Choosing moments to bound the energy of a C₁₄H₁₄ hydrocarbon with one hexagon in the Hubbard model

The molecule is C₁₄H₁₄, with the SMILES C=CC(=C)C(=C)C=C1C=CC(=C)C=C1. Its 14 carbons, numbered in that order, have one π orbital each, and the 14 bonds are 1–2–3–4, 5–6, 7–8–9–10–11–12, 13–14, 3–5, 5–7, 8–14 and 11–13. The Hamiltonian is H = −t Σ hᵢⱼ + U Σ nᵢ↑nᵢ↓, where hᵢⱼ = Σσ (c†ᵢσ cⱼσ + h.c.) hops along a bond. Here t = 1 and U = 8, so energies are in units of t.

E₀ is the lowest energy of this finite lattice model with 14 π electrons. Which of nine families of constraints raise a lower bound on it most cheaply?

Bounds are rounded outwards (lower ones down, upper ones up). Unless stated otherwise, gaps and percentages come from the printed numbers.

The Hückel levels are ±2.250, ±2.017, ±1.516, ±1.092, ±1, ±0.567 and ±0.235, so 14 free electrons close a shell below a gap of 0.470, at a total of −17.35. With the interaction, the best determinant found, which breaks spin symmetry with |n↑ − n↓| up to 0.97, gives E₀ ≤ −3.430, and a matrix-product state of bond dimension 200 gives E₀ ≤ −4.548. Their difference, 1.118, serves as the correlation energy.

A ground state makes the matrix ⟨A†B⟩ positive semidefinite for A, B in any list of operators, and has ⟨A†(Σnᵢ − 14)⟩ = 0, so the least ⟨H⟩ under these conditions is a lower bound. The first list has 1, cᵢσ, nᵢ, nᵢ↑nᵢ↓, cᵢ↑cᵢ↓, the spins Sᵢ and their adjoints. Averaging over spin rotations, particle–hole conjugation and the symmetry (9↔14, 10↔13) leaves 325 unknown moments, and the bound is −17.355, which up to rounding is no better than dropping the interaction. No state has the optimal moments found. They make atom 3 empty, single and double with probabilities p₀ = 0.000, p₁ = 1.000 and p₂ = 0.000, for which Cauchy–Schwarz limits √(⟨h₂₃⟩² + ⟨h₃₄⟩² + ⟨h₃₅⟩²) to √(8p₁)(√p₀ + √p₂) = 0.00, yet they have √(0.830² + 1.663² + 0.728²) = 2.00.

At atom 3 the equations of motion are
  [c₃↑, H] = −c₂↑ − c₄↑ − c₅↑ + 8n₃↓c₃↑,
  [n₃↓c₃↑, H] = 8n₃↓c₃↑ − (n₃↓c₂↑ − S⁻₃c₂↓ + c†₂↓c₃↑c₃↓) − (n₃↓c₄↑ − S⁻₃c₄↓ + c†₄↓c₃↑c₃↓) − (n₃↓c₅↑ − S⁻₃c₅↓ + c†₅↓c₃↑c₃↓).
They suggest some of these nine candidates, each taken together with adjoints, spin-rotated images and i ↔ j:
- Hubbard operators: nᵢ↓cᵢ↑ on the 14 atoms
- bond hops: c†ᵢσ cⱼσ′ on the 14 bonds
- spin-dressed electrons: Sᶻᵢcⱼ↑ + S⁻ᵢcⱼ↓ on the 14 bonds
- pair-dressed holes: c†ⱼ↓cᵢ↑cᵢ↓ on the 14 bonds
- electron triples: cᵢ↑cᵢ↓cⱼ↑ on the 14 bonds
- exchange operators: Sᵢ·Sⱼ on the 14 bonds
- distant spin dressings: Sᶻᵢcₖ↑ + S⁻ᵢcₖ↓ on the 18 pairs i, k two bonds apart
- distant charge dressings: nᵢcₖ↑ on the 18 pairs i, k two bonds apart
- two-site density matrices: ρ ⪰ 0 on the 14 bonds

Each round tries every candidate left. The table gives the share of the remaining gap that it closes, and in brackets the moments that it adds. Of those that close at least 2% and a third of the round's largest share, the best per added moment is kept. A row ends when its family is kept, and too large means over 3500 moments. We stop after six rounds. Figures for sets whose bounds aren't printed use unrounded values.

candidate | round 1 | round 2 | round 3 | round 4 | round 5 | round 6
Hubbard operators | 89% (99) | 78% (88)
bond hops | 87% (346) | 76% (346) | 8% (346) | 19% (332) | 1% (306) | 2% (278)
spin-dressed electrons | 0% (234) | 43% (223) | 56% (339)
pair-dressed holes | 63% (211) | 27% (211) | 7% (327) | 2% (539) | 5% (747)
electron triples | 0% (144) | 19% (133) | 0% (133) | 0% (133) | 0% (133) | 4% (93)
exchange operators | 0% (177) | 0% (177) | 0% (177) | 0% (177) | 0% (177) | 0% (177)
distant spin dressings | 0% (315) | 27% (315) | 21% (455) | 61% (719)
distant charge dressings | 0% (315) | 3% (315) | 1% (455) | 1% (717) | 1% (1105) | too large
two-site density matrices | 50% (11)

round | added | moments | largest block | seconds for the kept set | E₀ ≥ | gap/correlation energy
1 | two-site density matrices | 336 | 13 | 0.4 | −10.958 | 573%
2 | Hubbard operators | 424 | 24 | 0.5 | −5.937 | 124%
3 | spin-dressed electrons | 763 | 46 | 0.7 | −5.160 | 55%
4 | distant spin dressings | 1482 | 72 | 2.7 | −4.787 | 21%
5 | pair-dressed holes | 2229 | 94 | 6.0 | −4.775 | 20%
6 | electron triples | 2322 | 94 | 9.7 | −4.766 | 19%

The spin-dressed electrons work together with the two-site density matrices: they raise the bound by under 0.001 in round 1, but by 2.761 in round 2. Once the Hubbard operators are in, the gain from bond hops falls from 4.840 to 0.110. Leaving one family out of the final set multiplies its gap by 1.01 (two-site density matrices), 5.8 (Hubbard operators), 3.9 (spin-dressed electrons), 2.7 (distant spin dressings), 1.10 (pair-dressed holes) and 1.04 (electron triples).

Here are some uncertified moments of the optima found, beside the symmetry-averaged trial state's. Some spin correlations are left out.

moment | round 1 | round 2 | round 6 | trial state
⟨n₁↑n₁↓⟩ | 0.047 | 0.024 | 0.026 | 0.025
⟨n₂↑n₂↓⟩ | 0.047 | 0.042 | 0.038 | 0.037
⟨n₃↑n₃↓⟩ | 0.047 | 0.056 | 0.049 | 0.047
⟨n₄↑n₄↓⟩ | 0.047 | 0.021 | 0.025 | 0.025
⟨n₅↑n₅↓⟩ | 0.043 | 0.056 | 0.050 | 0.048
⟨n₆↑n₆↓⟩ | 0.042 | 0.021 | 0.022 | 0.024
⟨n₇↑n₇↓⟩ | 0.043 | 0.038 | 0.038 | 0.035
⟨h₁₂⟩ | 1.164 | 0.832 | 0.830 | 0.840
⟨h₂₃⟩ | 1.164 | 0.705 | 0.476 | 0.432
⟨h₃₄⟩ | 1.164 | 0.777 | 0.772 | 0.794
⟨h₃₅⟩ | 1.119 | 0.656 | 0.473 | 0.414
⟨h₅₆⟩ | 1.113 | 0.775 | 0.690 | 0.758
⟨h₅₇⟩ | 1.123 | 0.717 | 0.611 | 0.493
⟨h₇₈⟩ | 1.120 | 0.717 | 0.675 | 0.672
⟨S₁·S₂⟩ | – | – | −0.622 | −0.640
⟨S₂·S₃⟩ | – | – | −0.225 | −0.199
⟨S₃·S₄⟩ | – | – | −0.553 | −0.582
⟨S₃·S₅⟩ | – | – | −0.204 | −0.176
⟨S₅·S₆⟩ | – | – | −0.468 | −0.544
⟨S₅·S₇⟩ | – | – | −0.341 | −0.259

With the multipliers checked in interval arithmetic, the families kept give −4.766 ≤ E₀ ≤ −4.548. For other values of U, here is the bracket with the first list and Hubbard operators, and the share of it that one more family closes.

U | 1 | 2 | 4 | 16
E₀ ≤ | −14.166 | −11.578 | −7.959 | −2.368
E₀ ≥ | −14.395 | −12.215 | −9.204 | −3.327
bond hops | 0% | 1% | 3% | 2%
spin-dressed electrons | 53% | 55% | 54% | 59%
pair-dressed holes | 12% | 9% | 7% | 2%
electron triples | 0% | 0% | 0% | 0%
exchange operators | 0% | 0% | 0% | 0%
distant spin dressings | 44% | 38% | 30% | 11%
distant charge dressings | 16% | 9% | 4% | 0.1%
two-site density matrices | 0% | 0% | 0% | 0%